A Delsarte–Yudin test of the tensor product of simplices with 4 and 9 vertices as a ground state of exp(−2r²) on S²³

N = 36 classical particles lie on the unit sphere in ℝ²⁴, and r is the chord between two. The energy E sums exp(−2r²) over all 630 pairs, and E₀ is its minimum. The candidate is the tensor products of unit vectors to the vertices of regular simplices of 4 and 9 points.

Bounds are rounded outwards (lower ones down, upper ones up). Unlike other decimals, differences from a bound (also as percentages) use its printed value.

Inner products multiply. Changing a factor contributes −1/3 and −1/8 respectively, in 3 and 8 ways.

With t = x·y = 1 − r²/2, a pair has f(t) = exp(4t − 4). The zonal polynomials of S²³ are P₁ = t, P₂ = (24t² − 1)/23, P₃ = (26t³ − 3t)/23, P₄ = (728t⁴ − 156t² + 3)/575, P₅ = (168t⁵ − 56t³ + 3t)/115, … Decimals are calculated from unrounded values, and then rounded.
t | partners n | f | P₂ | P₃ | P₄ | P₅
−1/3 | 3 | 0.00482795 | 5/69 | 1/621 | −433/46575 | 31/9315
−1/8 | 8 | 0.011109 | −5/184 | 83/5888 | 379/294400 | −1109/471040
1/24 | 24 | 0.0216374 | −1/24 | −37/6912 | 197/41472 | 349/331776
So E/N = ½ Σ n f = 0.31133. The candidate's structure factors S_k = 1 + Σ n P_k are S₁ = 0, S₂ = 0, S₃ = 91/92, S₄ = 10087/9200, S₅ = 11221/11040, so it's a 2-design. Any configuration's S_k are sums of squares, and for h = Σ c_k P_k,
2E/N = 36c₀ − h(1) + Σ n (f − h) + Σ_(k≥1) c_k S_k.
A bound needs h ≤ f and c₁, c₂, … ≥ 0.

Interpolating f at its own −1/3, −1/3, −1/8, −1/8, 1/24, 1/24 gives Newton coefficients 0.00482795, 0.0193118, 0.0520187, 0.079482, 0.0997147, 0.0920974, and h = 0.0252902 + 0.097595 P₁ + 0.177508 P₂ + 0.199118 P₃ + 0.142407 P₄ + 0.0630428 P₅. It proves E₀/N ≥ 0.1027, and misses the candidate by (c₃S₃ + c₄S₄ + c₅S₅)/2 ≈ 0.209.

In an ideal 2-design, the 35 partners would have Σt = −1, Σt² = 1/2. Radau quadrature puts them at −1 and the root of 68t + 1, with weights 0.49, 34.51. The divided differences of f at −1, −1/68, −1/68 are
order 0: 0.000335463, 0.0172693, 0.0172693
order 1: 0.0171866, 0.0690773
order 2: 0.0526652
Newton's products expand as
t + 1 = 1 + P₁
(t + 1)(t + 1/68) = 23/408 + (69/68) P₁ + (23/24) P₂
So h = 0.0204909 + 0.0706263 P₁ + 0.0504708 P₂. The slack f − h = (t + 1)(t + 1/68)² f⁽³⁾(ξ)/6 is nonnegative, like every derivative of f. Hence E₀/N ≥ (36c₀ − h(1))/2 ≈ (36 × 0.0204909 − 0.141588)/2, and
0.2980 ≤ E₀/N ≤ 0.3114.

These bounds differ by 0.0134, which is 10% of the 0.134 saved over random positions. Of the slack, 47.7% comes from t = −1/3, 24.6% from t = −1/8 and 27.7% from t = 1/24. The candidate is not a ground state: numerical descent reaches a verified E/N ≤ 0.3028, which is below the candidate's E/N by 0.00853, or 64% of the gap. So 0.2980 ≤ E₀/N ≤ 0.3028.

Lower degrees give 0.285 (degree 1, contacts at −0.029).